Casimir bounds for Fe₁₀Mn as an 11-site fragment of the body-centred cubic lattice

Sites 1, 3…11 are Fe³⁺ (s = 5/2); site 2 is Mn²⁺ (s = 5/2). H = Σ J Sᵢ·Sⱼ over 16 bonds (model values, cm⁻¹):
J = 20 on 1–5, 1–7, 3–6, 3–8, 4–7, 4–8, 5–9, 6–10, 7–9, 7–11, 8–10, 8–11
J = 4 on 2–5, 2–6, 2–7, 2–8
Bound E₀, the lowest of its 3.6×10⁸ energies, by splitting H into solvable pieces.

Bounds are rounded outwards (lower ones down, upper ones up). Gaps, the slack and its shares come from the printed numbers.

If H is a sum of pieces, E₀ is at least the sum of their lowest eigenvalues. S(A) sums the spins on the sites A, so S(A)² = Σ s(s+1) + 2Σ Sᵢ·Sⱼ. Two such spins of sizes a and b, coupled to c (written a ⊗ b → c), have S(A)·S(B) = [c(c+1) − a(a+1) − b(b+1)]/2. Images are under the 16 symmetries generated by (4 11), (3 10) and (1 3)(5 6)(7 8)(9 10).

Minimizing each bond, E₀ ≥ −12×20×(5/2)×(5/2 + 1) − 4×4×(5/2)×(5/2 + 1) = −2240. That would need S₇·S(1,2,4,9,11) = −5×8.75 = −43.75, below its minimum −33.75.

A star is a site with some of its neighbours. A linear program shares the couplings among stars:
  4 S₇·S(1,2,4,9,11) ≥ −4×(5/2)×(25/2 + 1) = −135; likewise S₈·S(2,3,4,10,11)
  16 S₇·S(1,4,9,11) ≥ −16×(5/2)×(10 + 1) = −440; likewise S₈·S(3,4,10,11)
  4 S₅·S(1,2,9) ≥ −4×(5/2)×(15/2 + 1) = −85; likewise S₆·S(2,3,10)
  16 S₅·S(1,9) ≥ −16×(5/2)×(5 + 1) = −240; likewise S₆·S(3,10)
Pairs in several pieces get their full J: 16 + 4 = 20 on 1–5, 1–7, 4–7 (and pairs equivalent by symmetry). So E₀ ≥ −2×135 − 2×440 − 2×85 − 2×240 = −1800. Bicliques such as S(5,7)·S(1,2,9) gain nothing.

Any state's mean energy bounds E₀ from above. A collinear state with 5, 6, 7, 8 down satisfies every bond and gives −12×125 − 4×25 = −1600. In a coupled state Sᵢ acts as gᵢS(A) (projection theorem), with g = 1 at first. Joining A to B adds the energy K times the product S(A)·S(B), where K = Σ J gᵢgⱼ over the bonds between them:
  Align S(1,2,9) to 15/2: g = 1/3.
  Align S(3,10) to 5: g = 1/2.
  Align S(4,11) to 5: g = 1/2.
  Align S(6,8) to 5: g = 1/2.
  S(1,2,9) with S₅, 15/2 ⊗ 5/2 → 5: product (30 − 63.75 − 8.75)/2 = −21.25, K = 2×20×(1/3) + 4×(1/3) = 44/3, energy −935/3; g scales by (63.75 − 21.25)/30 = 17/12 and −5/12.
  S(1,2,5,9) with S(4,11), 5 ⊗ 5 → 10: product (110 − 30 − 30)/2 = 25, K = 0, energy 0; g scales by 1/2 and 1/2.
  S(1,2,4,5,9,11) with S₇, 10 ⊗ 5/2 → 15/2: product (63.75 − 110 − 8.75)/2 = −27.5, K = 2×20×(17/72) + 4×(17/72) + 2×20×(1/4) = 367/18, energy −20185/36; g scales by (110 − 27.5)/63.75 = 22/17 and −5/17.
  S(1,2,4,5,7,9,11) with S(3,10), 15/2 ⊗ 5 → 25/2: product (168.75 − 63.75 − 30)/2 = 37.5, K = 0, energy 0; g scales by (63.75 + 37.5)/168.75 = 3/5 and 2/5.
  S(1…5,7,9,10,11) with S(6,8), 25/2 ⊗ 5 → 15/2: product (63.75 − 168.75 − 30)/2 = −67.5, K = 2×4×(11/60)×(1/2) + 4×20×(1/5)×(1/2) + 2×20×(33/170)×(1/2) = 3217/255, energy −28953/34.
So E₀ ≤ −935/3 − 20185/36 − 28953/34 < −1723.9, with S = 15/2.

method | certified E₀ | relative gap to −1762.4
16 bonds | ≥ −2240.0 | 27%
+ 77 stars | ≥ −1800.0 | 2.1%
+ 12 bicliques | ≥ −1800.0 | 2.1%
+ mixtures of S(A)², S(B)², S(A)·S(B) on pairs, ≤ 6 connected sites, stars or bicliques (0.1 s) | ≥ −1800.0 | 2.1%
SDP, ⟨O†O⟩ ≥ 0 for O linear in the spins (18 moments, <0.1 s) | ≥ −2240.1 | 27%
SDP, O quadratic (326 moments, 0.2 s) | ≥ −1763.7 | 0.074%
collinear | ≤ −1600.0 | 9.2%
coupled | ≤ −1723.9 | 2.2%
matrix-product state (80 multiplets kept, S = 15/2, 2 s) | ≤ −1762.4 | 0

Uncertified ⟨Sᵢ·Sⱼ⟩, averaged over images, in the matrix-product state (coupled state in brackets): −7.31 (−6.92) on 1–5, −6.75 (−6.62) on 1–7, −6.02 (−6.64) on 2–5, −6.01 (−6.34) on 2–7, −6.77 (−6.71) on 4–7. The last split's slack, −1762.4 + 1800 = 37.6, divides among its pieces by how far their means in that state (from unrounded correlations) exceed their minima:
piece | mean | minimum | share with images
16 S₇·S(1,4,9,11) | −432.55 | −440 | 40%
16 S₅·S(1,9) | −233.95 | −240 | 32%
4 S₇·S(1,2,4,9,11) | −132.16 | −135 | 15%
4 S₅·S(1,2,9) | −82.6 | −85 | 13%